Classical spins with compass terms on the 1/5-depleted square lattice, with J₁, K₁, J₁′ and K₁′

The infinite 1/5-depleted square lattice consists of the integer points (x, y) with x + 2y not divisible by 5, with metric R² = x² + y². Each site has a classical unit vector S in three dimensions, and each pair of class 1 has the energy J₁ S·S′ + K₁(n·S)(n·S′) and each pair of class 1′ has the energy J₁′ S·S′ + K₁′(n·S)(n·S′). For the separation (x, y) from S to S′, n is the shortest integer vector along (x, y, 0).

class | R² | example | pairs per site
1 | 1 | (1,0) to (2,0) | 1
1′ | 1 | (0,1) to (1,1) | 1/2

Bound the ground-state energy per site, E₀, for (J₁, K₁, J₁′, K₁′) = (−2, −5, 1, 3), (−3, 5, 3, 2), (2, −6, −2, 1) and (6, −1, −2, 2).

Decimal bounds are rounded outwards (lower ones down, upper ones up). Gaps come from the printed bounds.

The Luttinger–Tisza method relaxes |S| = 1 on every site to ⟨|S|²⟩ = 1 on average. The energy is then a quadratic form in Fourier modes, so E₀ ≥ min λ(k), where λ is the lowest eigenvalue of Λ = ½ Σ M e^(ik·r), summed over the separations r from one sublattice to another, with M the matrix of a bond S·MS′. Here k·r = ux + vy, and the sublattices are those of (0,1), (0,2), (1,0) and (1,1). The nonzero upper entries are
Λ(1x,2x) = Λ(1z,2z) = Λ(3x,4x) = Λ(3z,4z) = (1/2)J₁ e^(iv)
Λ(1x,3x) = Λ(2x,4x) = (1/2)J₁ e^(−iu) + (1/2)K₁ e^(−iu)
Λ(1x,4x) = (1/2)J₁′ e^(iu) + (1/2)K₁′ e^(iu)
Λ(1y,2y) = Λ(3y,4y) = (1/2)J₁ e^(iv) + (1/2)K₁ e^(iv)
Λ(1y,3y) = Λ(1z,3z) = Λ(2y,4y) = Λ(2z,4z) = (1/2)J₁ e^(−iu)
Λ(1y,4y) = Λ(1z,4z) = (1/2)J₁′ e^(iu)
Λ(2x,3x) = Λ(2z,3z) = (1/2)J₁′ e^(iv)
Λ(2y,3y) = (1/2)J₁′ e^(iv) + (1/2)K₁′ e^(iv)

Symmetric points of the zone, with some exact eigenvalues, are:
k₁ = (0°, 0°): −J₁′/2 (×2), (J₁′ − 2J₁)/2, (2J₁ + J₁′)/2, and eight more
k₂ = (36°, 72°): −J₁′/2, J₁′/2, and ten more
k₃ = (108°, 36°): (−2J₁ − J₁′)/2, (2J₁ − J₁′)/2, J₁′/2 (×2), and eight more

For (−2, −5, 1, 3), the largest singular value of M is 7 in class 1 and 4 in class 1′, so term by term E₀ ≥ −7 − (1/2)·4 = −9.
In floating point, λ = −3.8601, −5.4204, −5.8121 at the symmetric points. The least found is −5.8121, at k₃. A grid of N steps along each reciprocal period misses at most B(2π/N)²/8, where B sums bounds on Λ's second derivatives in those phases. With B = 46/25, the grids N = 8, 64, 8192 (refined only where needed, in interval arithmetic) each have the least λ = −5.81207, and so prove E₀ ≥ −5.96, −5.8143, −5.8121, in 0.4 s.
Coplanar spins, optimized in the 8-site cell with periods (3,1), (−1,3) (directions not listed), have energies per site, coupling by coupling, of (−1.97286, −2.46607, −1/2, −0.87314) and E ≤ −5.8120. So −5.8121 ≤ E₀ ≤ −5.8120. Relative to the size of the upper bound, the gaps were 55% (terms) and 0.0017% (Luttinger–Tisza, all from the grid and rounding).

For (−3, 5, 3, 2), the largest singular value of M is 3 in class 1 and 5 in class 1′, so term by term E₀ ≥ −3 − (1/2)·5 = −11/2.
Here λ = −4.5495, −3.7016, −9/2 at the symmetric points. The least found is −4.5495, at k₁. With B = 31/25, the grids N = 8, 64, 8192 each have the least λ = −4.54951, and so prove E₀ ≥ −4.646, −4.5511, −4.5496.
Coplanar spins with periods (2,−1), (1,2), pointing along [−1268,−1547,0] at (1,0); [1547,−1268,0] at (0,1); [−1547,1268,0] at (1,1); [1268,1547,0] at (0,2), have energies (0, −2.4514, −3/2, −0.5981) and E ≤ −4.5495. So −4.5496 ≤ E₀ ≤ −4.5495. The gaps were 21% (terms) and 0.0022% (Luttinger–Tisza, all from the grid and rounding).

For (2, −6, −2, 1), the largest singular value of M is 4 in class 1 and 2 in class 1′, so term by term E₀ ≥ −4 − (1/2)·2 = −5.
Here λ = −3, −3.3423, −3.7604 at the symmetric points. The least found is −3.7604, at k₃. With B = 22/25, the grids N = 8, 64, 8192 each have the least λ = −3.760399, and so prove E₀ ≥ −3.829, −3.7615, −3.7604.
Coplanar spins, optimized in the 8-site cell with periods (3,1), (−1,3) (directions not listed), have energies (0, −2.989557, −1, 0.229159) and E ≤ −3.7603. So −3.7604 ≤ E₀ ≤ −3.7603. The gaps were 33% (terms) and 0.0027% (Luttinger–Tisza, all from the grid and rounding).

For (6, −1, −2, 2), the largest singular value of M is 6 in class 1 and 2 in class 1′, so term by term E₀ ≥ −6 − (1/2)·2 = −7.
Here λ = −7, −6.0828, −5.0227 at the symmetric points. The least found is −7, at k₁.
Collinear spins with periods (2,−1), (1,2), pointing along [0,0,1] at (1,0), (0,2); [0,0,−1] at (0,1), (1,1), have energies (−6, 0, −1, 0) and E = −7. So E₀ = −7.